When do the charges 9 and −10 bind the state (2,0,0)?

An electron in ℝ³ has H = −½Δ − 9/r_A + 10/r_B in atomic units, with A and B fixed R apart. In ξ = (r_A+r_B)/R and η = (r_B−r_A)/R, that state has axial angular momentum m = 0, 2 nodes in ξ and no node in η. We enclose the critical distance R* beyond which its energy E is negative.

Bounds are rounded outwards (lower ones down, upper ones up). Gaps and percentages come from the printed bounds, and the last table's shares are rounded down.

Far apart it is A's n = 3 parabolic state with n₁ = 2 and n₂ = 0, and E ≈ −9/2 + 10/R − 10/R², whose first two terms cancel at R = 20/9. By scaling, a level once bound stays so as R grows. At zero energy, 2r_Ar_B·H splits into X = −∂(ξ²−1)∂ + Rξ and Y = −∂(1−η²)∂ − 19Rη. The state is bound exactly when X's third eigenvalue α and Y's lowest β have α + β < 0.
Put κ² = 2R and x = κ(ξ−1). Expand in Laguerre functions, f = e^(−x/2) Σ cₖLₖ(x). X is the diagonal κ(2k+1) + κ²/2 + ¼, plus D†D with D = x d/dx + ½. D†D is a sum of squares, Σ ¼[k·cₖ₋₁ − (k+1)cₖ₊₁]². On series Σ (2l+1)uₗPₗ(η) of Legendre polynomials, Y has the form Σ [(2l+1)(l²+l−19R)uₗ² + 19R(l+1)(uₗ−uₗ₊₁)²]. Dropping squares lowers every eigenvalue, setting coefficients to zero raises it, and the negative pivots of Gaussian elimination count a form's negative eigenvalues. Forms are shown rounded, but their pivots come from the exact ones.

Take κ = 1.05, so R = 0.55125, and drop the squares that reach k ≥ 6 or l ≥ 3. X − 7.5 leaves a tail ≥ 6.95 and
−5.649c₀² − 3.549c₁² − 1.449c₂² + 0.6513c₃² + 2.751c₄² + 4.851c₅² + 0.25c₁² + 0.25(c₀ − 2c₂)² + 0.25(2c₁ − 3c₃)² + 0.25(3c₂ − 4c₄)² + 0.25(4c₃ − 5c₅)²,
with the pivots −5.40 (c₀), −2.30 (c₁), 1.85 (c₂), 7.88 (c₃), 1.88 (c₄), 7.93 (c₅), so α ≥ 7.5. Y + 7.5 leaves a tail ≥ 9.02 and this matrix:
l | diagonal | to l+1 | pivot
0 | 7.5 | −10.47 | 7.50
1 | 28.5 | −20.95 | 13.9
2 | 36.08 | – | 4.45
With no negative pivot, β ≥ −7.5, so R* ≥ 0.55125.

Take κ = 1.3, so R = 0.845, and zero the coefficients with k ≥ 6 or l ≥ 3. X − 10.3 leaves the form
−7.905c₀² − 5.305c₁² − 2.705c₂² − 0.105c₃² + 2.495c₄² + 5.095c₅² + 0.25c₁² + 0.25(c₀ − 2c₂)² + 0.25(2c₁ − 3c₃)² + 0.25(3c₂ − 4c₄)² + 0.25(4c₃ − 5c₅)² + 0.25(5c₄)² + 0.25(6c₅)²,
with the pivots −7.66 (c₀), −4.06 (c₁), 0.578 (c₂), 6.70 (c₃), −2.84 (c₄), 16.6 (c₅), so α < 10.3. Y + 10.3 leaves this matrix:
l | diagonal | to l+1 | pivot
0 | 10.3 | −16.06 | 10.3
1 | 36.9 | −32.11 | 11.9
2 | 81.5 | – | −5.33
With one negative pivot, β < −10.3, so R* < 0.845.

With R tuned, longer cuts close in on R*:
Laguerre terms | Legendre terms | R* ≥ | R* < | gap/R* | time
4 | 2 | 0.39 | 1.25 | 113% | 10 ms
6 | 3 | 0.610 | 0.819 | 27% | 10 ms
9 | 4 | 0.739 | 0.766 | 3.5% | 20 ms
9 | 5 | 0.7584 | 0.7623 | 0.51% | 20 ms
13 | 6 | 0.76130 | 0.76147 | 0.022% | 20 ms
19 | 7 | 0.7614217 | 0.7614247 | 0.00039% | 30 ms
28 | 8 | 0.761423903 | 0.761423933 | 3.9×10⁻⁶% | 50 ms
The estimate 20/9 was 192% too large.

Past 0.761, separation at E < 0 encloses the energy:
R | E | share of −9/2, at least | large-R series
0.84 | [−0.0693, −0.0692] | 1.5% | −6.77
0.99 | [−0.230, −0.229] | 5.0% | −4.60
1.2 | [−0.478, −0.477] | 10% | −3.11
1.5 | [−0.829, −0.828] | 18% | −2.28
2.3 | [−1.59, −1.58] | 35% | −2.04
3.8 | [−2.45, −2.44] | 54% | −2.56